Is the CCSD density matrix that of any state? H₃S⁺ with S–H at 2.3 Å, (8e, 7o)

The model geometry is C3v, with these bond lengths in Å: each S–H 1.36. Angle: H1–S–H2 95°. From there S–H1, S–H2 and S–H3 are set to 2.3 Å, the pieces moving rigidly. H is the Coulomb Hamiltonian of 8 electrons in the 7 natural orbitals of a ¹A′ CASSCF/cc-pVDZ solution, with 5 inner orbitals (4 a′, 1 a″) kept full. This finite model is defined by its integrals in double precision, and its lower bounds say nothing about the continuum.

Orbitals (Cs labels; main atomic weights):
1 (a′): S 3s
2 (a′): σ(S–H1); S 3p 62%, H1 1s 25%
3 (a″): σ(S–H2, S–H3); S 3p 62%, H2/H3 1s 38%
4 (a′): σ(S–H); S 3p 64%, H 1s 36%
5 (a′): σ*(S–H); H 1s 62%, S 3p 35%
6 (a′): σ*(S–H1); H1 1s 40%, S 3p 37%
7 (a″): σ*(S–H2, S–H3); H2/H3 1s 61%, S 3p 37%

The determinant Φ with occupations |2222000⟩ lies at −398.5522 hartree. E is H's lowest singlet eigenvalue, in millihartree (mEh) from there, and −E will be called the correlation energy. Which positivity conditions do the CCSD moments break, and does that take the CCSD energy below E?

Energy bounds are rounded outwards (lower ones down, upper ones up), and the Hartree–Fock, MP2, CCSD and CCSD(T) energies towards E. The bounds' gaps, and the percentages that follow, come from the printed numbers.

⟨H⟩ is linear in the one- and two-electron density matrices (the moments), so its minimum under conditions that every state obeys is a lower bound, here certified in interval arithmetic. The minimizing moments are called the optimum. With annihilators a, occupations n = a†a and their total N, ⟨B†B⟩ ≥ 0 for any linear combination B of monomials aa (D), a†a† (Q) or a†a (G). For aaa (T1) or a†aa (T2), the three-electron terms cancel in ⟨B†B + BB†⟩ ≥ 0. The moments are spin-invariant, and obey the sum rules ⟨X(N − 8)⟩ = ⟨XS_z⟩ = 0 for X = 1 or a†a.

Full CI (260 ¹A′ functions) gives a state Ψ with the leading weights |2222000⟩ 0.648, |2121110⟩ 0.056, |2211101⟩ 0.056, |2022020⟩ 0.042, |2202002⟩ 0.042, |2220200⟩ 0.032. Ψ proves E ≤ −197.429 and is numerically exact, so a lower bound's gap to that is its own slack. MP2, CCSD (iterated from the CISD amplitudes) and CCSD(T) are floating-point values for the same H, on the restricted Hartree–Fock solution that Φ relaxes to. Its HOMO–LUMO gap is 0.40 hartree. In mEh from Φ, it lies at −7.263, MP2 at −124.344, CCSD at −200.204 and CCSD(T) at −200.145.

The CCSD moments are symmetrized matrix elements between its left (Λ) and right states. They obey the sum rules and give its energy, but since the two states differ, squares need not be positive. Like the optima, they are uncertified. In this selection, n with no arrow counts both spins, and S is an orbital's spin.
rounded mean of | Ψ | CCSD | DQG+T1+T2 | DQG
n₁ | 1.997 | 1.998 | 1.997 | 1.993
n₂, n₃ | 1.735 | 1.696 | 1.734 | 1.728
n₄ | 1.733 | 1.690 | 1.733 | 1.721
n₅ | 0.270 | 0.307 | 0.271 | 0.277
n₆, n₇ | 0.265 | 0.306 | 0.265 | 0.276
a†₆↑a†₆↓a₂↓a₂↑ | −0.220 | −0.245 | −0.221 | −0.244
a†₅↑a†₅↓a₄↓a₄↑ | −0.191 | −0.224 | −0.192 | −0.216
a†₅↑a†₅↓a₂↓a₂↑ | −0.067 | −0.046 | −0.067 | −0.074
S₅·S₆ | −0.053 | −0.065 | −0.054 | −0.053
S₂·S₄ | −0.053 | −0.066 | −0.053 | −0.048

An eigenvalue is the least value of a condition's mean square over B with coefficients of norm 1. For the CCSD moments:
condition | eigenvalue | its operator B
D | −0.013 | 0.81 a₅↓a₅↑ − 0.38 a₆↓a₆↑ − 0.38 a₇↓a₇↑ + 0.20 a₄↓a₄↑ + …
Q | −0.013 | 0.78 a†₄↑a†₄↓ − 0.40 a†₂↑a†₂↓ − 0.40 a†₃↑a†₃↓ + 0.19 a†₅↑a†₅↓ − 0.10 a†₆↑a†₆↓ + …
G | −0.013 | 0.49 a†₂↑a₇↑ + 0.49 a†₂↓a₇↓ + 0.49 a†₃↑a₆↑ + 0.49 a†₃↓a₆↓ − 0.11 a†₆↑a₃↑ + …
T1 | −0.012 | 0.80 a₅↓a₅↑a₁↑ − 0.38 a₆↓a₆↑a₁↑ − 0.38 a₇↓a₇↑a₁↑ + 0.20 a₄↓a₄↑a₁↑ + …
T2 | −0.028 | 0.39 n₅↓a₄↑ + 0.34 n₅↑a₄↑ − 0.30 a†₄↓a₅↓a₅↑ + 0.24 a†₆↓a₅↓a₂↑ − 0.24 a†₇↓a₅↓a₃↑ + …

CCSD violates D, for example on orbitals 4 [σ(S–H)] and 5 [σ*(S–H)]. Take B₁ = a₄↓a₄↑ and B₂ = a₅↓a₅↑.
rounded mean of | Ψ | CCSD
B₁†B₁ = n₄↑n₄↓ | 0.795 | 0.751
B₂†B₂ = n₅↑n₅↓ | 0.063 | 0.060
B₁†B₂ = a†₄↑a†₄↓a₅↓a₅↑ | −0.191 | −0.224
In the last column the cross term's size exceeds the Cauchy–Schwarz limit √(0.751×0.060) = 0.212. For B = B₁ + 3B₂, ⟨B†B⟩ = 0.751 + 9×0.060 − 6×0.224 = −0.053, against 0.216 in Ψ.

CCSD violates Q, for example on orbitals 4 [σ(S–H)] and 5 [σ*(S–H)]. Take B₁ = a†₅↑a†₅↓ and B₂ = a†₄↑a†₄↓.
rounded mean of | Ψ | CCSD
B₁†B₁ = (1−n₅↑)(1−n₅↓) = 1 − n₅↑ − n₅↓ + n₅↑n₅↓ | 0.793 | 0.753
B₂†B₂ = (1−n₄↑)(1−n₄↓) = 1 − n₄↑ − n₄↓ + n₄↑n₄↓ | 0.061 | 0.061
B₁†B₂ = a₅↓a₅↑a†₄↑a†₄↓ = a†₄↑a†₄↓a₅↓a₅↑ | −0.191 | −0.224
In the last column the cross term's size exceeds the Cauchy–Schwarz limit √(0.753×0.061) = 0.214. For B = B₁ + 3B₂, ⟨B†B⟩ = 0.753 + 9×0.061 − 6×0.224 = −0.042, against 0.196 in Ψ.

CCSD violates G, for example on orbitals 2 [σ(S–H1)], 4 [σ(S–H)], 5 [σ*(S–H)] and 6 [σ*(S–H1)]. Take B₁ = a†₆↓a₄↓, B₂ = a†₄↑a₆↑ and B₃ = a†₂↑a₅↑.
rounded mean of | Ψ | CCSD
B₁†B₁ = n₄↓(1−n₆↓) = n₄↓ − n₄↓n₆↓ | 0.7775 | 0.7264
B₂†B₂ = (1−n₄↑)n₆↑ = n₆↑ − n₄↑n₆↑ | 0.0430 | 0.0344
B₃†B₃ = (1−n₂↑)n₅↑ = n₅↑ − n₂↑n₅↑ | 0.0439 | 0.0336
B₁†B₂ = a†₄↓a₆↓a†₄↑a₆↑ = a†₄↑a†₄↓a₆↓a₆↑ | −0.0637 | −0.0481
B₁†B₃ = a†₄↓a₆↓a†₂↑a₅↑ = a†₂↑a†₄↓a₆↓a₅↑ | −0.1342 | −0.1570
B₂†B₃ = a†₆↑a₄↑a†₂↑a₅↑ = −a†₂↑a†₆↑a₅↑a₄↑ | 0.0220 | 0.0219
For B = B₁ − 2B₂ + 5B₃, the last column gives ⟨B†B⟩ = 0.7264 + 4×0.0344 + 25×0.0336 + 4×0.0481 − 10×0.1570 − 20×0.0219 = −0.1116, against 0.5198 in Ψ.

CCSD violates T1, for example on orbitals 1 [S 3s], 4 [σ(S–H)] and 5 [σ*(S–H)]. Take B₁ = a₄↓a₄↑a₁↑ and B₂ = a₅↓a₅↑a₁↑ (braces are anticommutators).
rounded mean of | Ψ | CCSD
{B₁†, B₁} = n₁↑n₄↑n₄↓ + (1−n₁↑)(1−n₄↑)(1−n₄↓) = 1 − n₁↑ − n₄↑ − n₄↓ + n₁↑n₄↑ + n₁↑n₄↓ + n₄↑n₄↓ | 0.794 | 0.750
{B₂†, B₂} = n₁↑n₅↑n₅↓ + (1−n₁↑)(1−n₅↑)(1−n₅↓) | 0.064 | 0.061
{B₁†, B₂} = [n₁↑ + (1−n₁↑)]a†₄↑a†₄↓a₅↓a₅↑ = a†₄↑a†₄↓a₅↓a₅↑ | −0.191 | −0.224
In the last column the cross term's size exceeds the Cauchy–Schwarz limit √(0.750×0.061) = 0.214. For B = B₁ + 3B₂, ⟨B†B + BB†⟩ = 0.750 + 9×0.061 − 6×0.224 = −0.045, against 0.224 in Ψ.

CCSD violates T2, for example on orbitals 1 [S 3s], 4 [σ(S–H)] and 5 [σ*(S–H)]. Take B₁ = a†₁↓a₅↓a₅↑ and B₂ = a†₁↓a₄↓a₄↑.
rounded mean of | Ψ | CCSD
{B₁†, B₁} = (1−n₁↓)n₅↑n₅↓ + n₁↓(1−n₅↑)(1−n₅↓) = n₁↓ − n₁↓n₅↑ − n₁↓n₅↓ + n₅↑n₅↓ | 0.792 | 0.753
{B₂†, B₂} = (1−n₁↓)n₄↑n₄↓ + n₁↓(1−n₄↑)(1−n₄↓) | 0.062 | 0.062
{B₁†, B₂} = [(1−n₁↓) + n₁↓]a†₅↑a†₅↓a₄↓a₄↑ = a†₅↑a†₅↓a₄↓a₄↑ | −0.191 | −0.224
In the last column the cross term's size exceeds the Cauchy–Schwarz limit √(0.753×0.062) = 0.216. For B = B₁ + 3B₂, ⟨B†B + BB†⟩ = 0.753 + 9×0.062 − 6×0.224 = −0.033, against 0.204 in Ψ.

The lower bounds L are:
conditions | L | gap over −E | seconds
DQ | −610.478 | 209% | 0.1
DQG | −208.161 | 5.4% | 0.2
DQG+T1 | −201.796 | 2.2% | 0.3
DQG+T1+T2 | −198.214 | 0.40% | 2.3
Each comes with an identity ⟨H⟩ − L = a sum of squares, which holds for any moments that obey the sum rules. Split by condition, the certificates found give, in mEh:
certificate | moments | D | Q | G | T1 | T2 | rounding | ⟨H⟩ − L
DQ | Ψ | 95.734 | 317.313 | – | – | – | 0.002 | 413.049
DQ | CCSD | 87.864 | 322.409 | – | – | – | 0.001 | 410.274
DQG | Ψ | 0.601 | 2.043 | 8.087 | – | – | 0.001 | 10.732
DQG | CCSD | −0.650 | −0.334 | 8.941 | – | – | 0.000 | 7.957
DQG+T1 | Ψ | 0.089 | 0.646 | 2.130 | 1.502 | – | 0.000 | 4.367
DQG+T1 | CCSD | −0.378 | −0.311 | 3.695 | −1.415 | – | 0.001 | 1.592
DQG+T1+T2 | Ψ | 0.111 | 0.036 | 0.282 | 0.017 | 0.337 | 0.002 | 0.785
DQG+T1+T2 | CCSD | −1.107 | −1.479 | 0.862 | −0.033 | −0.235 | 0.002 | −1.990

Only DQG+T1+T2 shows that CCSD is below E, and puts it at least 1.990 mEh below (about 1.0% of −E). The most negative term of the DQG+T1+T2 certificate is from Q. Only DQG+T1+T2 shows that CCSD(T) is below E, and puts it at least 1.931 mEh below (about 0.98% of −E). MP2 is at least 73.085 mEh above E (about 37% of −E).